Ising model on the hcp lattice, with J₁, J₁′ and J₂

The infinite hcp lattice consists of the integer points (x, y, z) with x − y ≡ 0 mod 3 for even z and x − y ≡ 1 mod 3 for odd z, with metric R² = x² + xy + y² + 2z². Each site has a spin σ = ±1, and H = Σ J σᵢσⱼ, counting each pair once, with couplings labelled by symmetry class.

class | R² | example | pairs per site
1 | 3 | (0,0,0) to (1,1,0), Δz = 0 | 3
1′ | 3 | (0,0,0) to (1,0,1), Δz = ±1 | 3
2 | 6 | (0,0,0) to (0,2,1) | 3

Bound the ground-state energy per site, E₀, for (J₁, J₁′, J₂) = (5, −3, −1), (4, 3, 1), (2, 1, 1) and (2, −1, −2).

With spatial averages C = ⟨σᵢσⱼ⟩, the energy per site is E = 3J₁C₁ + 3J₁′C₁′ + 3J₂C₂. An inequality that holds in every state of a small cluster can be averaged over all the cluster's symmetry images. That makes it a linear constraint on these moments in any configuration, periodic or not. Below, a, b, c, … are the values on a cluster's sites, in order, and brackets give the classes of their pairs. Each step adds a constraint that the last optimum violates, and minimizes E again. The steps were picked from a wider search, with the final certificate known.

For (5, −3, −1), E = 15C₁ − 9C₁′ − 3C₂. Term by term, E ≥ −27 at the moments (C₁, C₁′, C₂) = (−1, 1, 1).
On the equilateral triangle a (0,0,0), b (1,1,0), c (−1,2,0) [all pairs in class 1], ⟨(a+b+c)²⟩ = 3 + 6C₁ ≥ 1, as the sum is odd, so L₁ = 1 + 3C₁ ≥ 0. It was −2 at the last optimum; now linear programming gives E ≥ −17 at (−1/3, 1, 1).
On the equilateral triangle a (0,0,0), b (1,1,0), c (1,0,1) [ab in class 1; ac, bc in 1′], (a+b−c)² ≥ 1 gives L₂ = 1 + C₁ − 2C₁′ ≥ 0. It was −4/3; now E ≥ −11 at (−1/3, 1/3, 1).
On (0,0,0), (1,1,0), (0,2,1) [ab in 1; bc in 1′; ac in 2], (a+b−c)² ≥ 1 gives L₃ = 1 + C₁ − C₁′ − C₂ ≥ 0. It was −2/3; now E ≥ −9 at (−1/3, 1/3, 1/3).
On a (0,0,0), b (1,1,0), c (−1,2,0), d (1,0,1), e (0,2,1) [ab, ac, bc, de in 1; ad, bd, be, ce in 1′; ae, cd in 2], ⟨(a+b+c−d−e)²⟩ = 5 + 8C₁ − 8C₁′ − 4C₂ ≥ 1, so L₄ = 1 + 2C₁ − 2C₁′ − C₂ ≥ 0. It was −2/3; now E ≥ −7 at (−1/3, 1/3, −1/3).
The certificate is E + 7 = (5/2)L₁ + (3/2)L₂ + 3L₄, in which no term is negative. From above, a search of periodic cells suggests σ = −1 only where y ≡ 0, 1 mod 4 (8-site cell). Per cell 16 of 24, 8 of 24 and 16 of 24 pairs are antiparallel, which matches the optimum, so E₀ = −7.
Relative to the ordering energy (a uniformly random configuration’s energy minus this one’s), 7, the gap went 286%, 143%, 57%, 29%, 0, and dropping one constraint reopens it to 71% (L₁), 14% (L₂) or 29% (L₄). The simpler choice of σ = −1 only where x + y + z ≡ 0 mod 2 (4-site cell) has moments (−1/3, 1/3, −1), so the certificate's nonzero term is L₄ = 2/3, and it lies 3·(2/3) = 2 above the lower bound.

For (4, 3, 1), E = 12C₁ + 9C₁′ + 3C₂. With L₁ to L₄, E ≥ −16 at (−1/3, −1, −1).
On the sites of L₂, (a+b+c)² ≥ 1 gives L₅ = 1 + C₁ + 2C₁′ ≥ 0. It was −4/3; now E ≥ −10 at (−1/3, −1/3, −1).
On the sites of L₃, (a+b+c)² ≥ 1 gives L₆ = 1 + C₁ + C₁′ + C₂ ≥ 0. It was −2/3; now E ≥ −8 at (−1/3, −1/3, −1/3).
On the sites of L₄, ⟨(a+b+c+d+e)²⟩ = 5 + 8C₁ + 8C₁′ + 4C₂ ≥ 1, so L₇ = 1 + 2C₁ + 2C₁′ + C₂ ≥ 0. It was −2/3; now E ≥ −6 at (−1/3, −1/3, 1/3).
The certificate is E + 6 = (3/2)L₁ + (3/2)L₅ + 3L₇. Take σ = −1 only where y + 2z ≡ 0, 1 mod 4 (8-site cell). Per cell 16 of 24, 16 of 24 and 8 of 24 pairs are antiparallel, which matches the optimum, so E₀ = −6.
Relative to the ordering energy, 6, the gap went 167%, 67%, 33%, 0, and dropping one constraint reopens it to 13% (L₁), 17% (L₅) or 33% (L₇). For general couplings the multipliers are (2J₁ − J₁′ − 2J₂)/2 on L₁, (3J₁′ − 6J₂)/2 on L₅ and 3J₂ on L₇. Varying J₁′ alone, the proof holds for 2 ≤ J₁′ ≤ 6. Below 2 the structure is beaten by σ = −1 only where x + y + z ≡ 0 mod 2 (4-site cell), with moments (−1/3, 1/3, −1). Above 6 it is beaten by σ = −1 only where z ≡ 0 mod 2 (2-site cell), with moments (1, −1, −1).

For (2, 1, 1), E = 6C₁ + 3C₁′ + 3C₂. With L₁ to L₇, E ≥ −4 at (−1/3, 1/3, −1).
The certificate is E + 4 = L₁ + (3/2)L₇ + (3/2)(1 + C₂). Take σ = −1 only where x + y + z ≡ 0 mod 2 (4-site cell). Per cell 8 of 12, 4 of 12 and 12 of 12 pairs are antiparallel, which matches the optimum, so E₀ = −4.
For general couplings the multipliers are J₁ − J₁′ on L₁, 3J₁′/2 on L₇ and (6J₂ − 3J₁′)/2 on (1 + C₂). Varying J₁′ alone, the proof holds for 0 ≤ J₁′ ≤ 2. Above 2 the structure is beaten by σ = −1 only where z ≡ 0 mod 2 (2-site cell), with moments (1, −1, −1).

For (2, −1, −2), E = 6C₁ − 3C₁′ − 6C₂. With L₁ to L₇, E ≥ −7 at (−1/3, −1/3, 1).
The certificate is E + 7 = L₁ + (3/2)L₄ + (9/2)(1 − C₂). Take σ = −1 only where x + y ≡ 0 mod 2 (4-site cell, B19 order). Per cell 8 of 12, 8 of 12 and 0 of 12 pairs are antiparallel, which matches the optimum, so E₀ = −7.
As C₁′ = −1/3 + (1/3)L₁ − (1/2)L₄ + (1/2)(1 − C₂), any configuration within ε of E₀ has −1/3 − (1/3)ε ≤ C₁′ ≤ −1/3 + (1/3)ε.

The searches whose results were kept took 0.7 s.